The anatomy of a DQG certificate for isocyanoallene (C₄H₃N), (10e, 10o)

The model geometry is Cs, with these bond lengths in Å: C1–C2 1.29; C2–C3 1.30; C3–N 1.36; C4–N 1.17; C1–H1, C1–H2 1.08; C3–H3 1.09. Angles: C1–C2–C3 180°, C3–N–C4 180°, N–C3–C2 123°, H3–C3–C2 123°, H1–C1–C2 122°. Dihedrals: N–C3–C1–H1 −90°, H3–C3–C1–H1 90°. H is the Coulomb Hamiltonian of 10 electrons in the 10 natural orbitals of a ¹A′ CASSCF/cc-pVDZ solution, with 12 inner orbitals (10 a′, 2 a″) kept full. This finite model is defined by its integrals in double precision, and its lower bounds say nothing about the continuum.

Orbitals (Cs labels; main atomic weights):
1 (a′): σ(C3–N); N 2p 39%, C3 2p 25%, N 2s 16%
2 (a′): σ(C–C); C2 2s 41%, C1 2p 32%
3 (a′): σ(C–C); C2 2p 46%, C3 2p 30%
4 (a″): π(C2–C3); C3 2p 52%, C2 2p 45%
5 (a′): π(C1–C2); C1 2p 50%, C2 2p 48%
6 (a′): π*(C1–C2); C1 2p 49%, C2 2p 47%
7 (a″): π*(C2–C3); C2 2p 51%, C3 2p 43%
8 (a′): σ*(C–C); C2 2s 50%, C3 2s 16%, C1 2p 11%
9 (a′): σ*(C2–C3, C3–N); C3 2s 23%, C3 2p 21%, C2 2p 14%
10 (a′): σ*(C–C, C–N); C3 2p 34%, C2 2p 30%, C1 2s 10%

The determinant Φ with occupations |2222200000⟩ lies at −207.5735 hartree. E is H's lowest singlet eigenvalue, in millihartree (mEh) from there, and −E will be called the correlation energy. Which spin and symmetry blocks of the D, Q and G conditions carry the lower bound, and which squares hold its slack?

Energy bounds are rounded outwards (lower ones down, upper ones up). The gaps and percentages that follow come from the printed numbers, except the channels' shares in Φ and Ψ, which are rounded to add up to 100%.

⟨H⟩ is linear in the one- and two-electron density matrices (the moments), so its minimum under conditions that every state obeys is a lower bound, here certified in interval arithmetic. The minimizing moments are called the optimum. With annihilators a, occupations n = a†a and their total N, ⟨B†B⟩ ≥ 0 for any linear combination B of monomials aa (D), a†a† (Q) or a†a (G). The moments are spin-invariant, and obey the sum rules ⟨X(N − 10)⟩ = ⟨XS_z⟩ = 0 for X = 1 or a†a. So the 10 electrons form 15 singlet and 30 triplet pairs, as do the 10 holes. The singlet operators are P(p,q) = (a_p↑a_q↓ + a_q↑a_p↓)/√2, P(p,p) = a_p↑a_p↓ and C(p,q) = (a†_p↑a_q↑ + a†_p↓a_q↓)/√2, and the triplets are represented by R(p,q) = a_p↑a_q↑ and M(p,q) = a†_p↑a_q↓. Each condition thus splits into a singlet and a triplet channel, which are matrices with a row for each operator.

Full CI (9,996 ¹A′ functions) gives a state Ψ with the leading weights |2222200000⟩ 0.912, |2222020000⟩ 0.026, |2220202000⟩ 0.023, |2122110100⟩ 0.0054, |2211201100⟩ 0.0044, |2121201100⟩ 0.0024 and occupations 1.987, 1.983, 1.980, 1.936, 1.931, 0.070, 0.064, 0.024, 0.014, 0.011. Ψ proves E ≤ −131.4 and is numerically exact, so a lower bound's gap to that is its own slack. DQG gives E ≥ −154.5 in 2.1 s, a gap of 23.1 mEh, or 18% of the correlation energy.

The multipliers found write H − L = Σ w B†B, with L the bound and w ≥ 0 in mEh, up to the sum rules and the spin average. So in Φ the squares add up to −L = 154.5 mEh. These are the largest, with the leading terms of each normalized B (all such details are uncertified).
block | terms of B that annihilate Φ | its other terms | w | ⟨B†B⟩ in Φ | product
G singlet A′ | 0.45 C(2,8) + 0.37 C(5,6) − 0.34 C(3,9) + … | 0.14 C(6,5) + 0.13 C(3,3) − 0.12 C(5,5) + 0.11 C(4,4) − 0.07 C(1,1) + … | 1343 | 0.029 | 38.9
G singlet A′ | 0.36 C(9,10) − 0.31 C(3,8) + 0.30 C(4,7) + … | 0.39 C(1,1) − 0.23 C(2,2) − 0.20 C(5,5) + 0.09 C(7,4) + … | 1992 | 0.013 | 25.9
G singlet A′ | 0.59 C(1,9) − 0.40 C(3,10) + 0.33 C(1,10) + … | −0.21 C(1,1) + 0.08 C(3,3) + 0.08 C(7,4) + 0.07 C(4,4) + 0.06 C(9,1) + … | 1158 | 0.017 | 19.7
G triplet A′ | 0.51 M(2,8) + 0.34 M(5,6) + 0.33 M(3,10) + … | −0.09 M(6,5) + 0.05 M(7,4) − 0.04 M(8,2) − 0.02 M(10,3) + 0.02 M(10,2) + … | 595 | 0.015 | 8.93
That is 60% of the sum.

In Ψ they add up to the gap, and the bound would be exact if every B annihilated Ψ. These are the largest there.
block | terms of B that annihilate Φ | its other terms | w | ⟨B†B⟩ in Ψ | product
G singlet A′ | 0.36 C(9,10) − 0.31 C(3,8) + 0.30 C(4,7) + … | 0.39 C(1,1) − 0.23 C(2,2) − 0.20 C(5,5) + 0.09 C(7,4) + … | 1992 | 0.00073 | 1.45
G singlet A′ | 0.47 C(2,5) + 0.46 C(2,6) + 0.39 C(6,8) + … | 0.03 C(8,5) + 0.03 C(6,3) + 0.03 C(6,2) − 0.03 C(1,1) + 0.02 C(3,3) + … | 498 | 0.0025 | 1.25
G singlet A″ | 0.46 C(7,8) − 0.41 C(2,4) + 0.41 C(2,7) + … | 0.04 C(7,2) − 0.03 C(8,4) + … | 454 | 0.0025 | 1.14
G singlet A′ | 0.45 C(2,8) + 0.37 C(5,6) − 0.34 C(3,9) + … | 0.14 C(6,5) + 0.13 C(3,3) − 0.12 C(5,5) + 0.11 C(4,4) − 0.07 C(1,1) + … | 1343 | 0.00072 | 0.967
That is 21% of the sum.

Each channel's share of those two sums, over all its squares before rounding, and the bound without it:
channel | rows | in Φ | in Ψ | E ≥ without it | factor on the gap
D singlet | 55 | 5% | 4% | −159.2 | ×1.20
D triplet | 45 | < 1% | 3% | −155.3 | ×1.03
Q singlet | 55 | 6% | 9% | −160.1 | ×1.24
Q triplet | 45 | < 1% | 7% | −155.0 | ×1.02
G singlet | 100 | 69% | 57% | −940 | ×35.0
G triplet | 100 | 20% | 20% | −170.5 | ×1.69

Without the G singlet, the optimum violates G, for example on orbitals 4 [π(C2–C3)], 7 [π*(C2–C3)], 9 [σ*(C2–C3, C3–N)] and 10 [σ*(C–C, C–N)]. Take B₁ = a†₇↓a₄↓, B₂ = a†₄↑a₇↑ and B₃ = a†₉↑a₁₀↑.
rounded mean of | Ψ | optimum
B₁†B₁ = n₄↓(1−n₇↓) = n₄↓ − n₄↓n₇↓ | 0.966 | 0.698
B₂†B₂ = (1−n₄↑)n₇↑ = n₇↑ − n₄↑n₇↑ | 0.030 | 0.175
B₃†B₃ = (1−n₉↑)n₁₀↑ = n₁₀↑ − n₉↑n₁₀↑ | 0.006 | 0.133
B₁†B₂ = a†₄↓a₇↓a†₄↑a₇↑ = a†₄↑a†₄↓a₇↓a₇↑ | −0.153 | −0.355
B₁†B₃ = a†₄↓a₇↓a†₉↑a₁₀↑ = a†₄↓a†₉↑a₁₀↑a₇↓ | 0.000 | −0.100
B₂†B₃ = a†₇↑a₄↑a†₉↑a₁₀↑ = a†₇↑a†₉↑a₁₀↑a₄↑ | 0.000 | −0.125
For B = B₁ + 2B₂ + B₃, the last column gives ⟨B†B⟩ = 0.698 + 4×0.175 + 0.133 − 4×0.355 − 2×0.100 − 4×0.125 = −0.589, against 0.480 in Ψ.

Without the G triplet, the optimum violates G, for example on orbitals 5 [π(C1–C2)] and 6 [π*(C1–C2)]. Take B₁ = a†₅↑a₅↓ and B₂ = a†₆↑a₆↓.
rounded mean of | Ψ | optimum
B₁†B₁ = (1−n₅↑)n₅↓ = n₅↓ − n₅↑n₅↓ | 0.007 | 0.001
B₂†B₂ = (1−n₆↑)n₆↓ = n₆↓ − n₆↑n₆↓ | 0.007 | 0.001
B₁†B₂ = a†₅↓a₅↑a†₆↑a₆↓ = a†₅↓a†₆↑a₆↓a₅↑ | −0.003 | −0.006
In the last column the cross term's size exceeds the Cauchy–Schwarz limit √(0.001×0.001) = 0.001. For B = B₁ + B₂, ⟨B†B⟩ = 0.001 + 0.001 − 2×0.006 = −0.010, against 0.008 in Ψ.

Without the Q singlet, the optimum violates Q, for example on orbitals 2 [σ(C–C)], 4 [π(C2–C3)] and 7 [π*(C2–C3)]. Take B₁ = a†₇↑a†₇↓, B₂ = a†₄↑a†₄↓ and B₃ = a†₂↑a†₂↓.
rounded mean of | Ψ | optimum
B₁†B₁ = (1−n₇↑)(1−n₇↓) = 1 − n₇↑ − n₇↓ + n₇↑n₇↓ | 0.961 | 0.957
B₂†B₂ = (1−n₄↑)(1−n₄↓) = 1 − n₄↑ − n₄↓ + n₄↑n₄↓ | 0.025 | 0.027
B₃†B₃ = (1−n₂↑)(1−n₂↓) = 1 − n₂↑ − n₂↓ + n₂↑n₂↓ | 0.002 | 0.004
B₁†B₂ = a₇↓a₇↑a†₄↑a†₄↓ = a†₄↑a†₄↓a₇↓a₇↑ | −0.153 | −0.159
B₁†B₃ = a₇↓a₇↑a†₂↑a†₂↓ = a†₂↑a†₂↓a₇↓a₇↑ | −0.019 | −0.079
B₂†B₃ = a₄↓a₄↑a†₂↑a†₂↓ = a†₂↑a†₂↓a₄↓a₄↑ | 0.004 | 0.000
For B = B₁ + 3B₂ + 3B₃, the last column gives ⟨B†B⟩ = 0.957 + 9×0.027 + 9×0.004 − 6×0.159 − 6×0.079 + 18×0.000 = −0.192, against 0.244 in Ψ.

Without the D singlet, the optimum violates D, for example on orbitals 4 [π(C2–C3)], 7 [π*(C2–C3)] and 10 [σ*(C–C, C–N)]. Take B₁ = a₄↓a₄↑, B₂ = a₇↓a₇↑ and B₃ = a₁₀↓a₁₀↑.
rounded mean of | Ψ | optimum
B₁†B₁ = n₄↑n₄↓ | 0.961 | 0.956
B₂†B₂ = n₇↑n₇↓ | 0.025 | 0.031
B₃†B₃ = n₁₀↑n₁₀↓ | 0.001 | −0.001
B₁†B₂ = a†₄↑a†₄↓a₇↓a₇↑ | −0.153 | −0.163
B₁†B₃ = a†₄↑a†₄↓a₁₀↓a₁₀↑ | −0.003 | −0.028
B₂†B₃ = a†₇↑a†₇↓a₁₀↓a₁₀↑ | 0.001 | −0.007
The last column's −0.001 for B₃ is already impossible, and the cross terms make it worse. For B = B₁ + 4B₂ + 5B₃, ⟨B†B⟩ = 0.956 + 16×0.031 − 25×0.001 − 8×0.163 − 10×0.028 − 40×0.007 = −0.437, against 0.172 in Ψ.

Without the D triplet, the optimum violates D, for example on orbitals 3 [σ(C–C)], 8 [σ*(C–C)], 9 [σ*(C2–C3, C3–N)] and 10 [σ*(C–C, C–N)]. Take B₁ = a₈↑a₃↑, B₂ = a₉↑a₃↑ and B₃ = a₁₀↑a₃↑.
rounded mean of | Ψ | optimum
B₁†B₁ = n₃↑n₈↑ | 0.00748 | 0.00620
B₂†B₂ = n₃↑n₉↑ | 0.00512 | 0.00396
B₃†B₃ = n₃↑n₁₀↑ | 0.00248 | 0.00107
B₁†B₂ = n₃↑a†₈↑a₉↑ | 0.00031 | 0.00031
B₁†B₃ = n₃↑a†₈↑a₁₀↑ | −0.00198 | −0.00221
B₂†B₃ = n₃↑a†₉↑a₁₀↑ | 0.00147 | 0.00177
For B = B₁ − B₂ + 2B₃, the last column gives ⟨B†B⟩ = 0.00620 + 0.00396 + 4×0.00107 − 2×0.00031 − 4×0.00221 − 4×0.00177 = −0.00210, against 0.00810 in Ψ.

Dropping a single symmetry block of G gives these lower bounds, and factors on the gap.
symmetry | rows | singlet | triplet
A′ | 68 | −936 (×34.8) | −170.4 (×1.69)
A″ | 32 | −161.1 (×1.29) | −154.8 (×1.01)